Three proposed lower bounds for three attracting masses, 2, 2 and 9

In the 3D continuum (ħ = 1), three particles with masses 2, 2 and 9 have
H = p₁²/4 + p₂²/4 + p₃²/18 − 1/r₁₂ − 3/r₁₃ − 1/r₂₃.
E is the bottom of the spectrum at zero total momentum, with no exchange symmetry imposed.
Test these claims.
(a) Replace each −g/r by its tangent in r², −3g/(2d) + gr²/(2d³), with g/d³ = 0.5mᵢmⱼ. All six modes then have frequency √6.5, so E ≥ 3√6.5 − 1.5·(2^(1/3) + 81^(1/3) + 9^(1/3)).
(b) E is concave in the inverse masses and couplings, so they may be replaced by their means, 10/27 and 5/3. Hall and Post's bound then gives E ≥ −(9/8)·(5/3)²/(10/27).
(c) The local energy of exp(−r₁₂/2 − 27r₁₃/11 − 9r₂₃/11) is at least its value for a large triangle, where the 1/r terms vanish and no cosine exceeds 1: E ≥ (−1/2 − 81/11 − 9/11 − 27/11 − 9/11 − 108/121)/4.

Final and intermediate bounds are rounded outwards (lower ones down, upper ones up) unless marked otherwise, with their coefficients rounded in the safe direction. The gap comes from the printed bounds.

1. A trial state. Any state's mean energy bounds E from above. Put r₁₂ = x + y, r₁₃ = x + z, r₂₃ = y + z, with volume r₁₂r₁₃r₂₃ dx dy dz. For the weight exp(−αx − βy − γz), let Π = αβγ. In units of 1/Π³, the overlap (the integral of 1) is 2(α + β + γ)(αβ + αγ + βγ) − 4Π, and the integral of 1/r₁₂ is 2α²β² + (α + β + γ)Π. By parts, ψ = e^(−F) has ⟨p²⟩ = ⟨∇²F⟩/2. Take ψ = exp(−r₁₂/2 − 5r₁₃/2 − r₂₃).
ψ² has (α, β, γ) = (6, 3, 7), Π = 126 and overlap 2·16·81 − 4·126 = 2088. 1/r₁₂ gives 2·18² + 2016 = 2664, 1/r₁₃ gives 2·42² + 2016 = 5544 and 1/r₂₃ gives 2·21² + 2016 = 2898.
Then p₁² gives (1/2)·2664 + (5/2)·5544 = 15192, p₂² gives (1/2)·2664 + 2898 = 4230 and p₃² gives (5/2)·5544 + 2898 = 16758. The kinetic energy is (1/4)·15192 + (1/4)·4230 + (1/18)·16758 = 11573/2 and the net attraction is 2664 + 3·5544 + 2898 = 22194.
Multiplying the exponents by λ gives ⟨H⟩ ≤ 2.7714λ² − 10.629λ. At λ ≈ 1.918, E ≤ −10.629²/(4·2.7714) ≤ −10.19.

2. A bound that holds. Each of these momenta is conjugate to its pair's separation, and is squared using p₁ + p₂ + p₃ = 0:
k₁₂ = p₁/5 − 0.8p₂, k₁₂² = p₁²/5 + 0.8p₂² − 0.16p₃²
k₁₃ = 3p₁/4 − p₃/4, k₁₃² = 3p₁²/4 − 3p₂²/16 + p₃²/4
k₂₃ = 0.94p₂ − 0.06p₃, k₂₃² = −0.0564p₁² + 0.94p₂² + 0.06p₃²
The kinetic energy is at least 0.181k₁₂² + 0.297k₁₃² + 0.171k₂₃², term by term:
p₁²: 0.2·0.181 + (3/4)·0.297 − 0.0564·0.171 ≤ 1/4
p₂²: 0.8·0.181 − (3/16)·0.297 + 0.94·0.171 ≤ 1/4
p₃²: −0.16·0.181 + (1/4)·0.297 + 0.06·0.171 ≤ 1/18
As ak² − g/r ≥ −g²/(4a), E ≥ −(1/0.181 + 9/0.297 + 1/0.171)/4 ≥ −10.42.

3. The claims.
(a) comes to −3.86 (rounded down), and is false: the trial state lies at least 6.33 below it. −1/r is concave in r², so its tangents lie above it, and the number is an upper bound.
(b) comes to −8.44 (rounded down), and is false: the trial state lies at least 1.75 below it. Concavity runs the other way: the symmetric system is the mean of the six relabellings of this one, so its energy is at least E.
(c) comes to −3.22 (rounded down), and is false: the trial state lies at least 6.97 below it. Those exponents are half the cusp values, so −1/(2r₁₂) − 3/(2r₁₃) − 1/(2r₂₃) is left over and the local energy has no lower bound.

Result: −10.42 ≤ E ≤ −10.19. The gap is 2.3% of the trial state's total binding, 10.19.